A nuclear rotor with a frozen quasiparticle at spin 33/2: bounds from sums of squares

A rigid core with rotational constants a_k = 4, 1, 4 carries a fixed angular momentum j = (0, 0, 11/2). Its energy is Σ a_k (S_k − j_k)², less the constant 121. On the 34 states of S = 33/2, with [S_x, S_y] = iS_z,
H = 4 S_x² + S_y² + 4 S_z² − 44 S_z.
Bound the lowest eigenvalue E.

Bounds are rounded outwards (lower ones down, upper ones up). Gaps and percentages come from the printed numbers, unless stated otherwise.

A coherent state along the unit vector n has ⟨S_x²⟩ = 264 n_x² + 8.25, so ⟨H⟩ = 1056 n_x² + 264 n_y² + 1056 n_z² − 726 n_z + 74.25. At n = (0, √0.790236, 0.458), E ≤ 171.876. At the unrounded minimum the curvatures of ⟨H⟩/S are 75.83 and 96.00, so harmonic fluctuations would lower its 171.8750 by (√96.00 − √75.83)²/4, to 171.5780 (uncertified). With m the projection on the unrounded best n, the states m = 31/2 and 29/2 lie 85.9 and 168 above m = 33/2, and |⟨33/2|H|29/2⟩| ≈ 7.24. Mixing m ≥ 29/2 gives E ≤ 171.5610, m ≥ 25/2 gives E ≤ 171.5534 and m ≥ 17/2 gives E ≤ 171.5532.

Berezin–Lieb. H is an integral over coherent-state projectors, which resolve the identity, of a function found by S_x → 17.5 n_x and S_x² → 17.5·18 n_x² − 8.75. So E is at least that function's minimum on the sphere. The function is 1260 n_x² + 315 n_y² + 1260 n_z² − 770 n_z − 78.75. Adding −315 (n² − 1) and completing squares, E ≥ −78.75 + 315 − 385²/945 ≥ 79.398.

Real squares. Adding −1 times the Casimir S_x² + S_y² + S_z² = 288.75 gives H − 288.75 = 3 S_x² + 3 S_z² − 44 S_z. Completing each square, E ≥ 288.75 − 22²/3 ≥ 127.416. Equality would need the sharp values S_x = 0 and S_z ≈ 7.33, against ΔS_x ΔS_y ≥ |⟨S_z⟩|/2 ≈ 3.665.

Complex squares are positive too, and bring in the commutators:
A = 3.00074 S_x + 0.047 iS_y, A†A = 9.0044405476 S_x² + 0.002209 S_y² − 0.14103478 S_z,
B = 3.00074 S_z − 21.9765, B†B = 9.0044405476 S_z² − 131.89152522 S_z + 482.96655225.
With −0.99926 times the Casimir,
H − 288.536325 = 3.00074 S_x² + 0.00074 S_y² + 3.00074 S_z² − 44 S_z = A†A/3.00074 + B†B/3.00074 + r S_y² − 21.9765²/3.00074,
where r = 0.00074 − 0.047²/3.00074 ≈ 3.8×10⁻⁶ > 0. So E ≥ 288.536325 − 21.9765²/3.00074 ≥ 127.587.

Diagonalization gives E ≤ 171.553134, which is about 0.322 below the best coherent state's 171.8750. Gaps are shares of that 0.322. The ground state's unrounded moments give ⟨A†A/3.00074⟩ ≈ 22, ⟨B†B/3.00074⟩ ≈ 22 and ⟨r S_y²⟩ ≈ 0.00083. The harmonic estimate is too high by 7.7%. The best sums of squares of polynomials of degree d in the spin give these bounds, beside the (uncertified) moments of their dual solutions. Each row has its own certificate, which isn't printed, so d = 1 can beat the rounded squares above.
d | operators | E ≥ | gap | ⟨S_x²⟩ | ⟨S_y²⟩ | ⟨S_z²⟩ | ⟨S_z⟩ | time
1 | 4 | 127.588084 | 13654% | 0.06 | 235.06 | 53.64 | 7.32 | 20 ms
2 | 9 | 171.425371 | 40% | 7.04 | 216.28 | 65.43 | 7.61 | 60 ms
3 | 16 | 171.551794 | 0.42% | 7.28 | 216.43 | 65.04 | 7.59 | 0.1 s
4 | 25 | 171.553088 | 0.014% | 7.29 | 216.44 | 65.03 | 7.59 | 0.4 s
exact | – | 171.553133 | – | 7.29 | 216.44 | 65.03 | 7.59 | –

For other spins, with the linear terms multiplied by S/16.5, the energy, that scale and each method's gap are below. The row S = 33/2 uses the figures above, and the others unrounded ones.
S | E ≤ | scale | Berezin–Lieb | real squares | d = 1 | d = 2
4 | 20.784 | 0.381 | 6407% | 2695% | 2659% | 22%
8 | 55.345 | 0.201 | 23012% | 10578% | 10499% | 82%
33/2 | 171.554 | 0.322 | 28620% | 13707% | 13654% | 40%
33 | 565.152 | 0.587 | 30854% | 15072% | 15042% | 19%
66 | 2017.839 | 1.12 | 31976% | 15778% | 15762% | 9.3%